Ground-state bootstrap of a double well coupled to three harmonic modes

On the whole of ℝ⁴, with ħ = 1, H = ½(p_x² + p_y² + p_z² + p_w²) + V and
  V = 0.25(x² − 2)² + y² + x²y² + 0.5z² + 0.25x²z² + 0.5(w − x²/4)².
Bound the ground energy E₀ on both sides.

Bounds, including derived ones, are rounded outwards (lower ones down, upper ones up). Widths, growth factors and percentages come from the printed numbers, and keep two significant digits.

Expanded, V = 0.28125x⁴ + x²y² + 0.25x²z² − 0.25x²w − x² + y² + 0.5z² + 0.5w² + 1. The ground state is invariant under z → −z, y → −y and x → −x. The partial derivatives of V are
  V_x = 1.125x³ + 2xy² + 0.5xz² − 0.5xw − 2x
  V_y = 2x²y + 2y
  V_z = 0.5x²z + z
  V_w = −0.25x² + w
Stationarity, ⟨[H, O]⟩ = 0, gives
  O = xp_x: ⟨p_x²⟩ = 1.125⟨x⁴⟩ + 2⟨x²y²⟩ + 0.5⟨x²z²⟩ − 0.5⟨x²w⟩ − 2⟨x²⟩
  O = yp_y: ⟨p_y²⟩ = 2⟨x²y²⟩ + 2⟨y²⟩
  O = zp_z: ⟨p_z²⟩ = 0.5⟨x²z²⟩ + ⟨z²⟩
  O = wp_w: ⟨p_w²⟩ = −0.25⟨x²w⟩ + ⟨w²⟩
  O = p_w: −0.25⟨x²⟩ + ⟨w⟩ = 0
So E₀ = ⟨ε⟩, with ε = 0.84375x⁴ + 3x²y² + 0.75x²z² − 0.625x²w − 2x² + 2y² + z² + w² + 1.

Every state has ⟨O†O⟩ ≥ 0, and the ground state also has ⟨O†[H, O]⟩ ≥ 0, as O cannot lower its energy. For O = ∂_x + W, with a polynomial W, these are ⟨P⟩ ≥ 0 and ⟨N⟩ ≥ 0, where
  P = xV_x + W² − W_x, N = ½V_xx − 2WV_x + 0.5|∇W|², and likewise in the other variables.

From below:
  O = ∂_x + 0.2x: P₁ = 1.125x⁴ + 2x²y² + 0.5x²z² − 0.5x²w − 1.96x² − 0.2
  O = ∂_y + 1.3y: P₂ = 2x²y² + 3.69y² − 1.3
  O = ∂_z + 0.9z: P₃ = 0.5x²z² + 1.81z² − 0.9
  O = ∂_w + 0.9w − 0.2x²: P₄ = 0.04x⁴ − 0.61x²w + 1.81w² − 0.9
  ε − 0.5P₁ − 0.5P₂ − 0.5P₃ − 0.5P₄ = 0.26125x⁴ + x²y² + 0.25x²z² − 0.07x²w − 1.02x² + 0.155y² + 0.095z² + 0.095w² + 2.65
This equals 1.57 + 0.155y² + x²y² + 0.095z² + 0.25x²z² + vᵀGv, where the positive pivots of G's Gaussian elimination show that it is a sum of squares:
  v = (w, x², 1), G = [0.095, −0.035, 0; −0.035, 0.26125, −0.51; 0, −0.51, 1.08], pivots ≈ 0.095, 0.25, 0.033
Hence E₀ ≥ 1.57.

From above:
  O = ∂_x + 2.8x: N₅ = −6.3x⁴ − 11.2x²y² − 2.8x²z² + 2.8x²w + 12.8875x² + y² + 0.25z² − 0.25w + 2.92
  O = ∂_y + 2.7y: N₆ = −10.8x²y² + x² − 10.8y² + 4.645
  O = ∂_z + 1.5z: N₇ = −1.5x²z² + 0.25x² − 3z² + 1.625
  O = ∂_w + w: N₈ = 0.5x²w − 2w² + 1
  −ε − 0.134N₅ − 0.198N₆ − 0.346N₇ − 0.504N₈ − 0.034V_w = 0.00045x⁴ + 0.6392x²y² + 0.1442x²z² − 0.0022x²w − 0.002925x² + 0.0044y² + 0.0045z² + 0.008w² − 0.0005w − 3.37724
This equals −3.4 + 0.0044y² + 0.6392x²y² + 0.0045z² + 0.1442x²z² + vᵀGv:
  v = (w, x², 1), G = [0.008, −0.0011, −0.00025; −0.0011, 0.00045, −0.0014625; −0.00025, −0.0014625, 0.02276], pivots ≈ 0.0080, 3.0×10⁻⁴, 0.015
Hence E₀ ≤ 3.4.

Give weight 1 to x, y and z and weight 2 to w and each momentum. Both conditions, for all O up to a total weight, and stationarity, for products of two such O, form a semidefinite program in the moments. Its least and greatest ⟨H⟩ bound E₀, and its duals are checked exactly. The width between the bounds is relative to the zero-point energy, E₀ − min V ≈ 2.79.

constraints | free moments | lower | upper | width | seconds
⟨V⟩ with position moments only | 14 | 0 | none | — | 0.07
weight 2, without ⟨O†[H, O]⟩ ≥ 0 | 13 | 1.76 | none | — | 0.1
weight 2 (15 operators) | 13 | 1.76 | 3.38 | 0.58 | 0.2
weight 3 (40 operators) | 41 | 2.780 | 2.95 | 0.061 | 0.4
weight 4 (100 operators) | 96 | 2.794258 | 2.7960 | 6.2×10⁻⁴ | 4
weight 5 (216 operators) | 229 | 2.7943057 | 2.79430813 | 8.7×10⁻⁷ | 69

Trial states give E₀ ≤ 2.822 (Hartree product) and E₀ ≤ 2.7943076 (20 oscillator states a variable). The bootstrap's upper bound passes the first at weight 4.

With constraints left out at weight 4, each bound's distance from the opposite end of the best interval, [2.7943057, 2.7943076], grows by the factor in brackets:

restriction | lower | upper
no product of two momenta | 2.7927 (×32) | 2.810 (×9.3)
no O above weight 2 mixes three variables | 2.794252 (×1.1) | 2.7969 (×1.5)
no O of weight 4 acts on x | 2.783 (×230) | 2.94 (×86)
no O of weight 4 acts on y | 2.7932 (×22) | 2.836 (×25)
no O of weight 4 acts on w | 2.79401 (×6.0) | 2.815 (×12)

The same constraints bound other means. The further columns are uncertified.

mean of | certified at weight 4 | a loose optimum at weight 2, without ⟨O†[H, O]⟩ ≥ 0 | Hartree product state
w | [0.19032, 0.19105] | 0.51 | 0.18
x² | [0.7613, 0.7642] | 2.059 | 0.72
y² | [0.27836, 0.27868] | 0.35 | 0.27
z² | [0.43206, 0.43232] | 0.50 | 0.43
w² | [0.54792, 0.54825] | 0.76 | 0.53
x²y² | [0.17975, 0.18045] | 0 within 10⁻⁴ | 0.19
z²w² | [0.23483, 0.23491] | not fixed | 0.23
y²w² | [0.15062, 0.15075] | not fixed | 0.14
x⁴ | [1.3613, 1.3684] | 4.239 | 1.22

The loose optimum has ⟨x⁴⟩/⟨x²⟩² = 1.00, as if |x| took a single value, while the true ratio is in [2.330, 2.362]. The covariance of x² and y² is in [−0.0333, −0.0314], so they are anticorrelated. A Gaussian with variances 0.59, 0.28, 0.44 and 0.5, centred at (0, 0, 0, 0.15), gives E₀ ≤ 2.8654, above the best upper bound by 2.5% of the zero-point energy.